Searching for the best lower bound from a fixed number of operators: 8 electrons in 6 orbitals of nitrous acid with its O1–N bond stretched to 2.65 Å

Nitrous acid (HNO₂, SMILES ON=O, with its heavy atoms numbered from the left), with its O1–N bond stretched from 1.33 to 2.65 Å. Bond lengths in Å: N–O3 1.19; O1–H 0.99. We keep 8 electrons in 6 delocalized RHF/def2-SVP orbitals, named by their main parts, and freeze the other 16. Filled in the mean field: 1 = σ(O1–H) + sp(O1), 2 = σ(O1–H) − sp(O1), 3 = p(O1), 4 = σ(O1–N). Empty: 5 = σ*(O1–N–O3), 6 = σ*(O1–H).

Let a_p and b_p remove an up and a down electron from orbital p, and E_pq = a_p†a_q + b_p†b_q. Then H = Σ h_pq E_pq + ½ Σ (pq|rs) (E_pq E_rs − δ_qr E_ps) is defined by these rounded integrals, with h_pq = h_qp and (pq|rs) = (qp|rs) = (rs|pq). Any others are set to zero. That can drop small repulsion integrals, apart from their mean field, which we add to h. With that and the rounding, this H is only a model of the active space. Energies are in millihartree.
h11 = −5414, h22 = −4616, h33 = −4741, h44 = −3717, h55 = −2753, h66 = −3527, h12 = 92, h14 = 64, h15 = −125, h16 = −639, h24 = −130, h25 = 158, h26 = −661, h45 = −1260, h46 = 17, h56 = 8
(11|11) = 759, (11|22) = 676, (11|33) = 721, (11|44) = 521, (11|55) = 367, (11|66) = 626, (22|22) = 684, (22|33) = 643, (22|44) = 476, (22|55) = 343, (22|66) = 586, (33|33) = 769, (33|44) = 505, (33|55) = 360, (33|66) = 557, (44|44) = 482, (44|55) = 421, (44|66) = 413, (55|55) = 476, (55|66) = 300, (66|66) = 660
(12|12) = 144, (13|13) = 136, (14|14) = 84, (15|15) = 45, (16|16) = 95, (23|23) = 40, (24|24) = 29, (25|25) = 16, (26|26) = 126, (34|34) = 23, (35|35) = 13, (36|36) = 26, (45|45) = 197, (46|46) = 15, (56|56) = 10
(11|12) = 24, (11|14) = −14, (11|15) = 17, (11|16) = 127, (11|24) = 25, (11|25) = −26, (11|26) = 100, (11|45) = 228, (11|46) = −5, (22|12) = −30, (22|14) = −15, (22|15) = 16, (22|16) = 54, (22|24) = 27, (22|25) = −28, (22|26) = 91, (22|45) = 193, (33|12) = −39, (33|14) = −15, (33|15) = 20, (33|16) = 122, (33|24) = 26, (33|25) = −25, (33|26) = 120, (33|45) = 215, (44|12) = −31, (44|15) = 13, (44|16) = 73, (44|24) = 7, (44|25) = −6, (44|26) = 78, (44|45) = 81, (44|56) = −6, (55|12) = −23, (55|14) = 17, (55|15) = 14, (55|16) = 45, (55|24) = −12, (55|26) = 51, (55|45) = −54, (55|56) = −9, (66|12) = 94, (66|14) = −11, (66|15) = 6, (66|16) = 55, (66|24) = 18, (66|25) = −23, (66|26) = −11, (66|45) = 164, (66|46) = −5, (66|56) = 9
(12|14) = 6, (12|15) = −8, (12|16) = 19, (12|24) = −6, (12|26) = −71, (12|45) = −12, (12|56) = 9, (13|23) = −32, (13|34) = −5, (13|35) = 7, (13|36) = 38, (14|15) = 59, (14|24) = −23, (14|25) = −12, (14|45) = −17, (14|46) = 21, (14|56) = 17, (15|24) = −14, (15|25) = −12, (15|26) = 11, (15|45) = 7, (15|46) = 16, (15|56) = 13, (16|26) = 68, (16|45) = 52, (23|36) = 6, (24|25) = 15, (24|26) = 7, (24|45) = 23, (25|45) = −20, (26|45) = 46, (26|56) = −8, (34|35) = 17, (45|46) = −5, (45|56) = 6, (46|56) = 11

E₀ is the lowest energy of this finite-basis H for 8 electrons with total spin 0. ⟨H⟩ is linear in the moments γ_pq = ⟨E_pq⟩ and Γ(pq|rs) = ⟨E_pq E_rs⟩ − δ_qr γ_ps, the spin-free one- and two-electron reduced density matrices (RDMs). As H is real, we can take the state to be real, with γ_pq = γ_qp and Γ(pq|rs) = Γ(rs|pq) = Γ(qp|sr). Minimizing ⟨H⟩ over all values of the moments that meet a chosen set of necessary conditions is a semidefinite program, and gives a lower bound (the variational 2-RDM method, or bootstrap).

Our operators are the excitations E_pq, the triplet excitations M_pq = √6 b_p†a_q, the singlet pairs S_pq = b_q a_p + b_p a_q, the triplet pairs T_pq = √6 a_q a_p, the hole pairs S† and T†, and c_p = √2 a_p and c†. The square roots only clear fractions. Averaging a state over all directions of its spin leaves γ and Γ unchanged, so we always do so, for trial states too. Then γ and Γ determine the averages of our operators' products. Normal ordering gives
⟨E_pq†E_rs⟩ = δ_pr γ_qs + Γ(qp|rs)
⟨M_pq†M_rs⟩ = 3δ_pr γ_qs − Γ(qp|rs) − 2Γ(qs|rp)
⟨S_pq†S_rs⟩ = Γ(pr|qs) + Γ(ps|qr)
For holes, add 2δ_pq w_rs + 2δ_rs w_pq − δ_ps w_rq − δ_rq w_ps to each Γ(pq|rs), where w = δ − γ.

The N-representability conditions that we impose are:
- Sum rules, two for the number of electrons and one for the total spin: Σ γ_pp = 8, Σ_r Γ(pq|rr) = 7γ_pq and Σ_r Γ(pr|rq) = −2γ_pq.
- Box bounds: 0 ≤ γ_pp ≤ 2, 0 ≤ Γ(pp|qq) ≤ 4, and any other γ is within ±1 and Γ within ±2.
- ⟨A†A⟩ ≥ 0 for each single operator A above.
- The square O†O has ⟨O†O⟩ ≥ 0 for every real combination O of the operators in a chosen basis, so that their moment matrix ⟨A†B⟩ is positive semidefinite. It has a block for each type of operator, and the constant 1 counts as type E. Complete blocks give the P (S, T), Q (S†, T†) and G (E, M) conditions.

This H is small enough to diagonalize, so we do that first. To make a trial state, we take the main kets of the exact lowest state, and optimize and round their amplitudes. This trial state, which we don't normalize, gives an upper bound. In its kets, pq creates the singlet pair a_p†b_q† + a_q†b_p†, and pp creates a_p†b_p†.
ψ = 200|11 22 33 44⟩ − 114|11 22 33 55⟩ − 38|11 22 33 45⟩ − 17|11 33 44 66⟩ + 10|11 33 55 66⟩ − 9|11 25 33 44⟩ + 7|12 33 44 66⟩ − 6|22 33 44 66⟩ − 4|11 26 33 45⟩ − 4|12 33 55 66⟩ + 4|14 22 33 56⟩ + 4|22 33 55 66⟩ − 3|11 22 44 66⟩ − 3|11 24 33 55⟩ + 3|11 33 45 66⟩ + 3|14 22 33 55⟩ + 2|11 26 33 44⟩ − 2|11 26 33 55⟩ + 2|16 22 33 44⟩ − |12 33 45 66⟩ − |16 22 33 55⟩
Its energy is U ≈ −21164.551, and its correlation energy, counted from its first ket, is 139. The orbitals hold 1.99, 1.98, 2.00, 1.48, 0.52 and 0.02 electrons, each rounded separately. By the gap we mean U minus the lower bound, and by a gain or loss a rise or fall of the lower bound. We also solve with complete blocks beforehand, and use that bound and E₀ to judge our progress and decide when to stop.

We start with the operators that act only within orbitals {1, 3}, {2, 6} or {4, 5}:
Complete blocks: c, c†
Block E: 1, E11, E13, E22, E26, E31, E33, E44, E45, E54, E55, E62, E66
Block M: M11, M13, M22, M26, M31, M33, M44, M45, M54, M55, M62, M66
Block S: S11, S13, S22, S26, S33, S44, S45, S55, S66
Block S†: S11†, S13†, S22†, S26†, S33†, S44†, S45†, S55†, S66†
Block T: T13, T26, T45
Block T†: T13†, T26†, T45†
The bound is then −27768.

We may add 13 operators, and want the smallest gap. We first choose them greedily. At each step we look for single operators or small groups that would rule out the current minimizer, and shortlist them, mainly by cheap estimates that use ψ. We try each candidate by solving again, and keep the one that raises the bound most per operator. Those that we show or work through are picked afterwards: the winner, and a sample that favours large gains and violations. Choices are made before rounding, and ties or very near ties are broken arbitrarily. Gains, losses and computed bounds follow from the rounded gaps, so a very small gain or loss shows as zero. Moments, matrix entries, weights and other diagnostics are each rounded from unrounded values, so they can disagree in the last digits, or show as zero when small. Numbers are computed in floating point unless they are called proved. Proved bounds are rounded outwards, and the windows between them come from the printed numbers, as do percentages. By the minimizer we mean the optimal moments, taken near their analytic centre if they aren't unique.

The dual solution is a certificate: it writes ⟨H⟩ as the bound plus nonnegative terms, such as weighted squares. A term's slack is its value in ψ, so the slacks add up to the gap and show where the bound, or ψ, falls short. In a tight certificate, an operator's square can therefore have a large weight only if the operator nearly annihilates ψ. A certificate's split into squares isn't unique, so squares that we quote in different places can come from different splits.

Step 1. The gap is 6603. We try 30 candidates, and show 11.
Slack in each block or other part of the certificate, leaving out any that rounds to zero: box bounds 6522, single operators 2, E 5, M 6, S 4, S† 5, c 27, c† 32.
Terms with most slack, taking at most one from each block: 225(2 + Γ(12|66)) has 447; 168(2 − Γ(12|26)) has 339; 159(2 + Γ(16|62)) has 320.
(a) The minimizer has Γ(12|22) = −2 (0.00 in ψ; coefficient −60 in ⟨H⟩, counting every term with this moment) and Γ(16|62) = −2 (0.01 in ψ; coefficient 136 in ⟨H⟩). For A = M21, B = M22 and C = M66,
⟨A†A⟩ = 3γ11 − 2Γ(11|22) − Γ(12|21) = 0.08
⟨A†B⟩ = 3γ12 − 3Γ(12|22) = 6, ⟨B†B⟩ = 3γ22 − 3Γ(22|22) = 0.02
⟨A†C⟩ = −Γ(12|66) − 2Γ(16|62) = 6, ⟨B†C⟩ = −Γ(22|66) − 2Γ(26|62) = −0.01, ⟨C†C⟩ = 3γ66 − 3Γ(66|66) = 0.00
So O = A − 0.7B − 0.7C has ⟨O†O⟩ = −17, against 0.1 in ψ.
Adding M21 would constrain Γ(12|66), Γ(12|26), Γ(16|62), Γ(12|62) and 11 more, whose box-bound terms have slack 447 + 339 + 320 + 284 + 766 = 2156. It gains 1390.
(b) The minimizer has Γ(11|16) = −2 (0.02 in ψ; coefficient 254 in ⟨H⟩) and Γ(12|26) = 2 (−0.02 in ψ; coefficient −142 in ⟨H⟩). For A = M16, B = M11 and C = M22,
⟨A†A⟩ = 3γ66 − 2Γ(11|66) − Γ(16|61) = 0.14
⟨A†B⟩ = 3γ16 − 3Γ(11|16) = 7.00, ⟨B†B⟩ = 3γ11 − 3Γ(11|11) = 0.08
⟨A†C⟩ = −2Γ(12|26) − Γ(16|22) = −6, ⟨B†C⟩ = −Γ(11|22) − 2Γ(12|21) = 0.04, ⟨C†C⟩ = 3γ22 − 3Γ(22|22) = 0.02
So O = A − 0.8B + 0.7C has ⟨O†O⟩ = −19, against less than 0.1 in ψ.
Adding M16 would constrain Γ(12|66), Γ(12|26), Γ(16|62), Γ(16|26) and 11 more, whose box-bound terms have slack 447 + 339 + 320 + 263 + 1351 = 2720. It gains 1958.
Gains from other candidates: E12 → 1485; E12, E15 and E21 → 1895; E16 → 1705; E21 → 1560; M12 → 1472; M52 → 404; M61 → 1236; S16 → 1571; S16† → 1617.
We keep M16, which moves an electron from σ*(O1–H) to σ(O1–H) + sp(O1) and flips its spin. Since M16 puts an electron into the nearly full σ(O1–H) + sp(O1), it nearly annihilates ψ, and its square averages to only 0.014 there. The new certificate has M16 in the square of M16 − 0.28 M26 + 0.27 M22 − 0.11 M62 + …, with weight 206, and its cross terms with M16 supply all of the coefficient 136 of Γ(16|26) in ⟨H⟩.

Step 2. The gap is 4645. We try 31 candidates, and show 12.
Slack by part: box bounds 4582, single operators 1, E 9, M 28, S 5, S† 6, c 7, c† 7.
(a) The minimizer has Γ(12|22) = −2 (0.00 in ψ; coefficient −60 in ⟨H⟩), Γ(11|12) = −2 (−0.01 in ψ; coefficient 48 in ⟨H⟩), γ11 = 1.93, γ12 = 0.06, γ22 = 1.92, Γ(11|11) = 1.92, Γ(11|22) = 3.84, Γ(12|21) = −1.92 and Γ(22|22) = 1.92. For O = M12 − 0.7 M11 − 0.7 M22,
⟨O†O⟩ = [3γ22 − 2Γ(11|22) − Γ(12|21)] + 0.49[3γ11 − 3Γ(11|11)] + 0.49[3γ22 − 3Γ(22|22)] − 1.4[3γ12 − 3Γ(11|12)] + 4.2Γ(12|22) − 0.98[Γ(11|22) + 2Γ(12|21)] = 0.00 + 0.01 + 0.00 − 8.65 − 8.40 + 0.00 = −17.04, against less than 0.1 in ψ.
Adding M12 would constrain Γ(12|62), Γ(11|12), Γ(16|62), Γ(13|32) and 9 more, whose box-bound terms have slack 284 + 235 + 86 + 80 + 378 = 1063. It gains 997.
(b) The minimizer has Γ(12|33) = 2 (−0.02 in ψ; coefficient −78 in ⟨H⟩), γ33 = 1.61, Γ(11|33) = 3.08 and Γ(33|33) = 1.22. For O = E21 − 0.7 E33 + 0.6 E11,
⟨O†O⟩ = [γ11 + Γ(12|21)] + 0.49[γ33 + Γ(33|33)] + 0.36[γ11 + Γ(11|11)] − 1.4Γ(12|33) + 1.2Γ(11|12) − 0.84Γ(11|33) = 0.01 + 1.39 + 1.39 − 2.80 − 2.40 − 2.59 = −5.00, against 0.08 in ψ.
Adding E21 would constrain Γ(12|62), Γ(11|12), Γ(12|33), Γ(12|45) and 3 more, whose box-bound terms have slack 284 + 235 + 65 + 48 + 100 = 732. It gains 806.
(c) The minimizer has Γ(13|63) = −2 (0.00 in ψ; coefficient 76 in ⟨H⟩), γ66 = 0.08, Γ(11|66) = 0.02 and Γ(16|61) = −0.01. For O = S16† + S33†,
⟨O†O⟩ = [2 − γ11 − γ66 + Γ(11|66) + Γ(16|61)] + [4 − 4γ33 + 2Γ(33|33)] + 4Γ(13|63) = 0.00 + 0.00 − 8.00 = −8.00, against less than 0.01 in ψ.
Adding S16† would constrain Γ(12|62), Γ(13|63), Γ(16|62), Γ(14|64) and 3 more, whose box-bound terms have slack 284 + 152 + 86 + 84 + 184 = 790. It gains 798.
Gains from other candidates: E12 → 837; E16 → 798; M14 → 253; M15 and M24 → 820; M15 and M42 → 774; M24 and M51 → 731; M25 → 565; M42 → 382; S16 → 773.
We keep M12, which moves an electron from σ(O1–H) − sp(O1) to σ(O1–H) + sp(O1) and flips its spin. Since M12 puts an electron into the nearly full σ(O1–H) + sp(O1), it nearly annihilates ψ, and its square averages to only 0.010 there. The new certificate has M12 in the square of M12 − 0.36 M16 − 0.36 M11 + 0.28 M26 + …, with weight 86, and its cross terms with M12 supply all of the coefficient −142 of Γ(12|62) in ⟨H⟩.

Step 3. The gap is 3648. We try 29 candidates.
The off-diagonal moments that lower the minimizer's energy most, relative to ψ, are γ45 = 0.16 (−0.12 in ψ; coefficient −2520 in ⟨H⟩), Γ(16|33) = −2 (0.04 in ψ; coefficient 244 in ⟨H⟩), γ16 = 0.28 (0.02 in ψ; coefficient −1278 in ⟨H⟩) and Γ(16|54) = −2 (0.01 in ψ; coefficient 104 in ⟨H⟩).
As a check, we then solve for each operator not yet in block E, with these gains: E12 → 79; E14 → 330; E15 → 230; E16 → 695; E21 → 150; E23 → 120; E24 → 508; E25 → 339; E32 → 122; E34 → 34; E35 → 41; E36 → 228; E41 → 328; E42 → 491; E43 → 35; E46 → 84; E51 → 203; E52 → 329; E53 → 43; E56 → 207; E61 → 634; E63 → 142; E64 → 71; E65 → 187.
The best of these is also the best of our candidates. We keep E16, which moves an electron from σ*(O1–H) to σ(O1–H) + sp(O1).

In tables, O combines the new operators, and perhaps some already in the basis, so that its square has a negative average at the minimizer.

Step 4. The gap is 2953. We try 29 candidates, and show 8.
Slack by part: box bounds 2892, single operators 1, E 16, M 21, S 3, S† 7, c 7, c† 6.
Terms with most slack: 76(2 + Γ(13|63)) has 152; 64(2 − Γ(13|23)) has 128.
The minimizer has Γ(24|26) = −2 (0.00 in ψ; coefficient 14 in ⟨H⟩), Γ(24|66) = 2 (0.00 in ψ; coefficient 36 in ⟨H⟩), γ22 = 1.94, γ66 = 0.08, Γ(24|42) = −1.55, Γ(26|62) = −0.01, Γ(26|66) = 0.00 and Γ(66|66) = 0.07. For O = E42 + 0.8 E26 − 0.7 E66,
⟨O†O⟩ = [γ22 + Γ(24|42)] + 0.64[γ66 + Γ(26|62)] + 0.49[γ66 + Γ(66|66)] + 1.6Γ(24|26) − 1.4Γ(24|66) − 1.12Γ(26|66) = 0.39 + 0.04 + 0.07 − 3.20 − 2.80 + 0.00 = −5.50, against 0.55 in ψ.
Adding E42 would constrain Γ(24|55), Γ(24|45), Γ(24|54), Γ(24|44) and 5 more, whose box-bound terms have slack 121 + 106 + 90 + 46 + 146 = 509. It gains 490.
Other candidates:
add | O | ⟨O†O⟩ | in ψ | gain
E24 | E24 + 0.8 E26 − 0.6 E66 | −6.0 | 0.05 | 509
M14 | M14 + 0.7 M16 + 0.7 M22 | −18 | <0.1 | 295
M24 | M24 − 0.7 M11 + 0.7 M12 | −17 | 0.1 | 454
M25 | M11 + M25 | −12 | <0.1 | 571
M42 | M42 − 0.8 M11 + 0.8 M12 | −18 | 1.6 | 411
S25 | S25 − 0.8 S45 + 0.7 S55 | −11 | 0.6 | 401
S25† | S22† − S25† | −7.9 | 0.05 | 421
We keep M25, which moves an electron from σ*(O1–N–O3) to σ(O1–H) − sp(O1) and flips its spin.

Step 5. The gap is 2382. We try 30 candidates, and show 10.
(a) The minimizer has Γ(13|63) = −2 (0.00 in ψ; coefficient 76 in ⟨H⟩), γ11 = 1.92, γ33 = 1.85, γ66 = 0.10, Γ(11|66) = 0.04, Γ(16|61) = −0.02 and Γ(33|33) = 1.70. For O = S16† + S33†,
⟨O†O⟩ = [2 − γ11 − γ66 + Γ(11|66) + Γ(16|61)] + [4 − 4γ33 + 2Γ(33|33)] + 4Γ(13|63) = 0.00 + 0.00 − 8.00 = −8.00, against less than 0.01 in ψ.
Adding S16† would constrain Γ(13|63), Γ(14|64), Γ(14|65), Γ(15|64) and Γ(15|65), whose box-bound terms have slack 152 + 84 + 68 + 64 + 52 = 420. It gains 424.
(b) The minimizer has Γ(12|42) = 2 (0.00 in ψ; coefficient −12 in ⟨H⟩), γ22 = 1.77, γ44 = 1.46, Γ(11|22) = 3.47, Γ(12|21) = −1.77, Γ(22|44) = 2.65 and Γ(24|42) = −1.09. For O = M12 + M24,
⟨O†O⟩ = [3γ22 − 2Γ(11|22) − Γ(12|21)] + [3γ44 − 2Γ(22|44) − Γ(24|42)] − 6Γ(12|42) = 0.14 + 0.17 − 12.00 = −11.69, against 0.1 in ψ.
Adding M24 would constrain Γ(24|54), Γ(24|44), Γ(24|26), Γ(24|66) and 7 more, whose box-bound terms have slack 90 + 72 + 28 + 28 + 105 = 323. It gains 286.
(c) The minimizer has Γ(14|44) = −2 (0.00 in ψ; coefficient 0 in ⟨H⟩), Γ(14|22) = 2 (−0.02 in ψ; coefficient −30 in ⟨H⟩), Γ(14|41) = −1.38, Γ(22|22) = 1.62 and Γ(44|44) = 1.22. For O = E14 + 0.7 E44 − 0.6 E22,
⟨O†O⟩ = [γ44 + Γ(14|41)] + 0.49[γ44 + Γ(44|44)] + 0.36[γ22 + Γ(22|22)] + 1.4Γ(14|44) − 1.2Γ(14|22) − 0.84Γ(22|44) = 0.08 + 1.31 + 1.22 − 2.80 − 2.40 − 2.23 = −4.82, against 0.42 in ψ.
Adding E14 would constrain Γ(14|55), Γ(14|45), Γ(14|54), Γ(14|44) and 2 more, whose box-bound terms have slack 111 + 68 + 68 + 56 + 32 = 335. It gains 330.
Gains from other candidates: E24 → 263; E36 → 149; M14 → 307; M41 → 329; S12† → 377; S14† → 153; S25† → 174.
We keep S16†, which puts a singlet pair into σ(O1–H) + sp(O1) and σ*(O1–H).

Steps 6 to 13, showing only what we keep:
step | gap | add | O | ⟨O†O⟩ | in ψ | gain
6 | 1958 | S12† | S12† − S33† | −8.0 | <0.01 | 374
7 | 1584 | M15 | M11 − M15 | −13 | <0.1 | 332
8 | 1252 | M24 | M24 + 0.7 M12 + 0.7 M44 | −16 | 0.2 | 295
9 | 957 | M14 | M14 + 0.7 M16 + 0.7 M22 | −17 | <0.1 | 282
10 | 675 | M56 | M56 + 0.7 M44 − 0.7 M66 | −17 | 0.1 | 247
11 | 428 | M46 | M46 + M66 | −12 | <0.1 | 117
12 | 311 | M21 | M14 − M21 | −11 | 0.1 | 81
13 | 229.8 | M52 | M16 − 0.6 M52 | −2.4 | 1.6 | 65.0

With 13 operators added, the bound is −21329.4 and the gap is 164.8.

Later choices can make earlier ones redundant, so we next try swaps. We take out each of the added operators in turn, try up to 20 likely others in its place, and list the best of them. For up to seven rounds we make the best swap, unless it gains very little. After the first round, a table may show only the best swap and a random sample of the others.

Swap 1. The gap is 164.8.
Terms with most slack: the square of M16 − 0.96 M25 − 0.81 M45 − 0.73 M22 + … with weight 14 has 57; 14(2 + Γ(13|53)) has 28; 10(2 − Γ(13|43)) has 20.
take out | gap without it | put in | gap then
E16 | 786 | E61 | 212.0
M12 | 241.0 | S14† | 186.0
M14 | 444 | M41 | 222.6
M15 | 533 | M51 | 289.7
M16 | 551 | M61 | 355
M21 | 249.0 | S25† | 185.5
M24 | 498 | M42 | 216.0
M25 | 356 | E24 | 264.4
M46 | 280.6 | E46 | 178.9
M52 | 229.8 | E51 | 187.5
M56 | 415 | E56 | 214.9
S12† | 420 | S12 | 255.7
S16† | 322 | E36 | 169.6
These swaps would gain very little, if anything, so we stop.

A greedy search favours the blocks that it has already opened. So for each block that lacks more than 6 operators at the start, we also try filling it first, and using the others only once it stops gaining. In both stages we undo any last steps that gain little per operator. These are the operators picked, with the gap after each:
Block E first: E16 → 4898; E21 → 3324; E24 → 2804; E41 → 2370; E52 → 2010; E15 → 1659; E56 → 1303; E36 → 1083; E12 → 873; E64 → 666; E32 → 505; E14 → 308; E46 → 202.1.
Block M first: M16 → 4645; M12 → 3648; M25 → 3081; M15 → 2745; M42 → 2415; M65 → 2080; M14 → 1593; M64 → 1263; M56 → 1020; M36 → 818; M41 → 660; M51 → 529; M23 → 407.
Block S first: S16 → 5032; S12 → 4040; S25 → 3568; S24 → 3226; S15 → 2946; S14 → 2668; S56 → 2337; S46 → 1942; S23 → 1887; E16 → 1055; S12† → 743; E15 → 543; E25 → 393.
Block S† first: S16† → 4986; S12† → 3820; S25† → 3324; S24† → 2956; S15† → 2607; S14† → 2229; S56† → 1918; S46† → 1598; S36† → 1481; E16 → 634; E15 → 423; E42 → 290.7; E12 → 184.2.
Block T first: we find no operator or small group in it that is worth adding.
Block T† first: we find no operator or small group in it that is worth adding.
We also try a beam search, with a tighter shortlist. It extends each basis by only its most promising candidates, and keeps the best four such bases of each size, counting those with equal gaps as one. It picks these, with the gap after each: E16 → 4898; E21 → 3324; E24 → 2804; S16† → 2346; E41 → 1909; E25 → 1554; E15 → 1207; E56 → 866; S12† → 599; M16 → 424; E12 → 300; E46 → 197.1; E14 → 107.9.

We can also work downwards, by completing blocks and then repeatedly dropping the new operators that the certificate needs least, until few enough are left:
blocks completed | new operators | gap with them all | left after pruning | gap
E | 24 | 25.02 | E12, E15, E16, E21, E24, E25, E36, E41, E46, E51, E52, E56, E61 | 432
M | 24 | 134.0 | M12, M14, M15, M16, M21, M23, M25, M36, M41, M52, M56, M64, M65 | 761
all | 96 | 3.58 | E12, E16, E52, S12†, S14†, S15†, S16†, S23†, S24†, S25†, S34†, S35†, S56† | 628

The best choice that we kept is E12, E14, E15, E16, E21, E24, E25, E41, E46, E56, M16, S12† and S16†, with a gap of 107.9 against the greedy 164.8. It has 4 operators in common with the greedy choice.

Completing every block, which gives all of P, Q and G, would leave a gap of 3.58. Adding the T1 and T2 conditions as well, ⟨O†O + OO†⟩ ≥ 0 for every cubic O, would leave 0.942.

The sum-of-squares certificate for the conditions that we chose, rounded to rational numbers and verified in exact arithmetic, proves E₀ ≥ −21272.5. These are some of its main squares:
weight | operator | slack
178 | E16 + 0.59 E26 − 0.36 E55 + 1.01 + … | 3
151 | E12 + 0.81 E66 − 0.63 E26 − 1.06 + … | 2
145 | E55 − 0.83 E45 + 0.65 E44 − 1.59 + … | 6
127 | S11† + 0.71 S16† + 0.27 S33† + 0.24 S22† + … | 4
51 | S66 + 0.12 S22 + 0.1 S11 + 0.05 S33 + … | 2
31 | S55 − S45 + 0.28 S44 + … | 1
The sum E44 + E55 counts the electrons in σ(O1–N) and σ*(O1–N–O3) together, and that number fluctuates much less than its parts: its variance is 0.0035 in ψ, against 0.71 for E55 alone.
To see why S66 and S22 go together, note that S66|11 33 44 66⟩ = S22|11 22 33 44⟩. These kets have amplitudes −17 and 200 in ψ, so they cancel in S66 + 0.085 S22. Its square averages to 0.014 in ψ, against 0.042 for S66 alone.
Note that S55|11 22 33 55⟩ = S44|11 22 33 44⟩. These kets have amplitudes −114 and 200 in ψ, so they cancel in S55 + 0.57 S44. Its square averages to 0.0066 in ψ, against 0.93 for S55 alone.

With the trial state, we have proved −21272.5 ≤ E₀ ≤ −21164.5, a window of 108.0, or 78% of ψ's correlation energy. Our earlier diagonalization gave E₀ ≈ −21165.5, so the lower bound is off by 107.0 and the upper by 1.0.